A sum of squares for the Ising model in a tilted field on an infinite chain with second-neighbour bonds

Each site has a spin ½ with Pauli matrices X, Y, Z, and a string is a product of these. H is the sum of h over all shifts of the site numbers. Enclose the ground-state energy per site, e₀, for
  (a) h = Z₁Z₂ + Z₁Z₃ − 3X₁ − 2Z₁
  (b) h = −3Z₁Z₂ − 3Z₁Z₃ − 4X₁ − Z₁
  (c) h = −4Z₁Z₂ − 2Z₁Z₃ − 2X₁ − Z₁

Bounds are rounded outwards (lower ones down, upper ones up). Unless stated otherwise, percentages come from the rounded numbers as printed.

(a) Giving each term its own lowest eigenvalue, e₀ ≥ −7. The aim is to write the energy as a constant plus squares A†A, whose means cannot be negative. H is unchanged by shifts. Average the ground state over them, and write ≃ between operators that then have equal means. In A†A, two strings with real coefficients leave a cross term only if they commute, and a relative factor i reverses that. Take
  A₁ = 11 + 4Z₁Z₃ + 3Z₂Z₃ − 11X₃ − 5Z₃ − iY₂Z₃ + iZ₃Y₄
    A₁†A₁ = 294 + 88Z₁Z₃ + 66Z₂Z₃ − 242X₃ − 110Z₃ + 24Z₁Z₂ − 40Z₁ − 30Z₂ − 6X₂ + 22Y₂Y₃ − 22Y₃Y₄ − 2Y₂Y₄ ≃ 294 + 88Z₁Z₃ + 90Z₁Z₂ − 248X₁ − 180Z₁ − 2Y₁Y₃
Let W = A₁†A₁, and compare it with the energy term by term:
operator | coefficient in W | in 90h
Z₁Z₂ | 90 | 90
Z₁Z₃ | 88 | 90
X₁ | −248 | −270
Z₁ | −180 | −180
Y₁Y₃ | −2 | 0
1 | 294 | 0
So 90h ≃ W − 294 + 2Z₁Z₃ − 22X₁ + 2Y₁Y₃. As ⟨W⟩ ≥ 0 and no string's mean exceeds 1 in size, e₀ ≥ (−294 − 2 − 22 − 2)/90 = −32/9 ≥ −3.5556.

For an upper bound, take the state (unnormalized, with Z = 1 on ↑), repeated every two sites:
  6|↑↑⟩ + 5|↑↓⟩ + 5|↓↑⟩ + 3|↓↓⟩ on sites 1 and 2, with ⟨X₁⟩ = ⟨X₂⟩ = 18/19, ⟨Z₁⟩ = ⟨Z₂⟩ = 27/95, ⟨Z₁Z₂⟩ = −1/19
A term's mean is the product of its parts' means in the blocks. The terms of h and of its shift by 1 give e₀ ≤ [−1/19 + (27/95)·(27/95) − 3·(18/19) − 2·(27/95) + (27/95)·(27/95) + (27/95)·(27/95) − 3·(18/19) − 2·(27/95)]/2 ≤ −3.3156.

Hence −3.5556 ≤ e₀ ≤ −3.3156, a gap of 7.2% of the trial energy's depth below the spectrum's mean (at 0). A ring of 12 sites gives −3.397 (uncertified).

(b) Term by term, e₀ ≥ −11. Average as before. Take
  A₁ = 7 − 8Z₁Z₃ − 2X₃ + iY₃ + 2iY₁Z₃
    A₁†A₁ = 122 − 112Z₁Z₃ − 28X₃ − 16Z₁X₃ − 32X₁ + 4Z₃ − 8Y₁Y₃ ≃ 122 − 112Z₁Z₃ − 60X₁ − 16Z₁X₃ + 4Z₁ − 8Y₁Y₃
  A₂ = 10Z₂Z₃ − 5Z₂Z₄ − 4Z₂ − 2X₄ − iY₁Z₂ + 2iZ₁Y₃ − 5iZ₂Y₃
    A₂†A₂ = 175 − 100Z₃Z₄ − 80Z₃ − 40Z₂Z₃X₄ + 40Z₁Z₂X₃ − 100X₃ + 40Z₄ + 16Z₂X₄ + 10Y₁Y₃ − 20Z₁Z₂ ≃ 175 − 120Z₁Z₂ − 40Z₁ − 100X₁ + 16Z₁X₃ + 10Y₁Y₃
Let W = A₁†A₁ + A₂†A₂:
operator | in W | in 40h
Z₁Z₂ | −120 | −120
Z₁Z₃ | −112 | −120
X₁ | −60 − 100 = −160 | −160
Z₁ | 4 − 40 = −36 | −40
Z₁X₃ | −16 + 16 = 0 | 0
Y₁Y₃ | −8 + 10 = 2 | 0
1 | 122 + 175 = 297 | 0
So 40h ≃ W − 297 − 8Z₁Z₃ − 4Z₁ − 2Y₁Y₃. Thus e₀ ≥ (−297 − 8 − 4 − 2)/40 = −7.775.

For an upper bound, take these blocks side by side, repeated every two sites:
  6|↑⟩ + |↓⟩ on site 1, with ⟨X₁⟩ = 12/37, ⟨Z₁⟩ = 35/37
  6|↑⟩ + |↓⟩ on site 2, with ⟨X₂⟩ = 12/37, ⟨Z₂⟩ = 35/37
The terms of h and of its shift by 1 give e₀ ≤ [−3·(35/37)·(35/37) − 3·(35/37)·(35/37) − 4·(12/37) − 35/37 − 3·(35/37)·(35/37) − 3·(35/37)·(35/37) − 4·(12/37) − 35/37]/2 ≤ −7.6121.

Hence −7.775 ≤ e₀ ≤ −7.6121, a gap of 2.1% of the trial energy's depth below the spectrum's mean (at 0). A ring of 12 sites gives −7.618. Of the unrounded lower bound's slack in that ring, in shares rounded to add up, the squares in turn hold 21%, 31%, and the leftover terms 48%.

(c) Term by term, e₀ ≥ −9. Average as before. Take
  A₁ = 12 − 6Z₁Z₃ − 2X₁ − 5Z₁ + 2iY₂ − 2iZ₁Y₂
    A₁†A₁ = 217 − 144Z₁Z₃ − 48X₁ − 128Z₁ + 60Z₃ + 8Y₁Y₂ ≃ 217 − 144Z₁Z₃ − 48X₁ − 68Z₁ + 8Y₁Y₂
  A₂ = 6 − 6Z₁Z₂ − X₁ + iZ₁Y₂
    A₂†A₂ = 74 − 72Z₁Z₂ − 12X₁ − 12X₂ − 2Y₁Y₂ ≃ 74 − 72Z₁Z₂ − 24X₁ − 2Y₁Y₂
Let W = A₁†A₁ + 4A₂†A₂:
operator | in W | in 72h
Z₁Z₂ | 4·(−72) = −288 | −288
Z₁Z₃ | −144 | −144
X₁ | −48 + 4·(−24) = −144 | −144
Z₁ | −68 | −72
Y₁Y₂ | 8 + 4·(−2) = 0 | 0
1 | 217 + 4·74 = 513 | 0
So 72h ≃ W − 513 − 4Z₁. Thus e₀ ≥ (−513 − 4)/72 = −517/72 ≥ −7.1806.

For an upper bound, take the state, repeated every two sites:
  7|↑↑⟩ + |↑↓⟩ + |↓↑⟩ on sites 1 and 2, with ⟨X₁⟩ = ⟨X₂⟩ = 14/51, ⟨Z₁⟩ = ⟨Z₂⟩ = 49/51, ⟨Z₁Z₂⟩ = 47/51
The terms of h and of its shift by 1 give e₀ ≤ [−4·(47/51) − 2·(49/51)·(49/51) − 2·(14/51) − 49/51 − 4·(49/51)·(49/51) − 2·(49/51)·(49/51) − 2·(14/51) − 49/51]/2 ≤ −7.0453.

Hence −7.1806 ≤ e₀ ≤ −7.0453, a gap of 1.9% of the trial energy's depth below the spectrum's mean (at 0). A ring of 12 sites gives −7.154. The squares hold 94%, 3%, and the leftover terms 3%.